The low levels of Li₂He₂H₄¹³⁺ as a piece of the face-centred cubic lattice

Nuclei 1–8, of charges 3, 1, 1, 3, 2, 2, 1, 1, are fixed at (0,2,0), (1,1,0), (1,1,2), (2,0,2), (2,2,0), (2,2,2), (2,3,1) and (3,2,1), in units of 0.8/√2. An electron in ℝ³, at distances r₁, …, r₈ from them, has H = −½Δ − 3/r₁ − 1/r₂ − 1/r₃ − 3/r₄ − 2/r₅ − 2/r₆ − 1/r₇ − 1/r₈ in atomic units. Which levels lie below −8.82, and in what order?

Bounds are rounded outwards (lower ones down, upper ones up). Gaps come from the printed bounds.

The point group C₂ makes the sites within {1,4}, {2,3}, {5,6} and {7,8} equivalent. Its 2 symmetry sectors are named here by a function that belongs to each, about the centroid, (s) being the invariant one. The second level of (s) is called 2(s). One s orbital on each of the 8 sites spans 4×(s) and 4×(z), and the 24 p orbitals span 12×(s) and 12×(z).

The table gives the distances Rᵢⱼ and, from their unrounded values, the potential of the other charges Zⱼ and ⟨H⟩ (rounded up) in each nucleus's own 1s orbital.
site | to 1 | to 2 | to 3 | to 4 | to 5 | to 6 | to 7 | to 8 | Σ Zⱼ/Rᵢⱼ | 1s energy
1 | 0 | 0.8 | 1.39 | 1.96 | 1.13 | 1.6 | 1.39 | 1.79 | 7.80 | −12.2
2 | 0.8 | 0 | 1.13 | 1.39 | 0.8 | 1.39 | 1.39 | 1.39 | 12.2 | −9.46
5 | 1.13 | 0.8 | 1.39 | 1.6 | 0 | 1.13 | 0.8 | 0.8 | 10.8 | −12.1
7 | 1.39 | 1.39 | 1.39 | 1.79 | 0.8 | 0.8 | 0 | 0.8 | 11.5 | −9.09

By Birman–Schwinger, the levels below −(4.2)²/2 are as many as the eigenvalues above 4.2 of Σ ZᵢPᵢₙ/n, where Zᵢ is site i's charge and Pᵢₙ projects on its shell n of Sturmians (hydrogen orbitals with exponent 4.2) in the inner product of −½Δ + 8.82. Past shell N, replacing 1/n by 0 can only lower that count, and by 1/(N+1) only raise it. The larger count is finite once 14/(N+1) < 4.2, from N = 3 on. Interval arithmetic gives these numbers of levels in each sector, and of states in all:
N | (s) | (z) | states | time
2 | ≥0 | ≥0 | ≥0 | 2 ms
3 | 1–7 | 0–7 | 1–14 | 10 ms
4 | 2–4 | 2–4 | 4–8 | 20 ms
6 | 3 | 2–3 | 5–6 | 0.1 s
8 | 3 | 3 | 6 | 0.7 s
So exactly 6 states, not counting spin, lie below −8.82.

Moving the exponent from 4.2 until a count changes encloses each level E.
level | N=4 (0.2 s) | N=6 (0.4 s) | N=8 (1.8 s) | functions | last gap/(−E)
1(s) | [−14.8, −12.8] | [−14.18, −13.88] | [−14.11, −13.98] | 816 | 0.9%
2(s) | [−13.4, −9.5] | [−12.27, −11.33] | [−12.04, −11.67] | 816 | 3%
3(s) | [−10.6, −6.9] | [−9.96, −9.13] | [−9.80, −9.49] | 816 | 3%
1(z) | [−14.5, −10.1] | [−13.07, −12.16] | [−12.83, −12.45] | 816 | 3%
2(z) | [−11.9, −8.9] | [−11.08, −10.41] | [−10.94, −10.70] | 816 | 2%
3(z) | [−9.74, −6.26] | [−9.25, −8.68] | [−9.16, −9.01] | 816 | 2%
Of 9 pairs of levels in different sectors, these columns order 2, 7 and 9. N = 8 proves 1(s) < 1(z) < 2(s) < 2(z) < 3(s) < 3(z).

The first excitation, to 1(z), costs between 1.15 and 1.66.

With all lengths times 0.5, N = 8 gives 1(s) in [−24.228, −24.180], 1(z) in [−18.80, −18.65], 2(s) in [−16.947, −16.858], 2(z) in [−15.284, −15.233], 3(s) in [−12.099, −12.000] and 3(z) in [−11.15, −11.04]. So these levels have the same order at both sizes.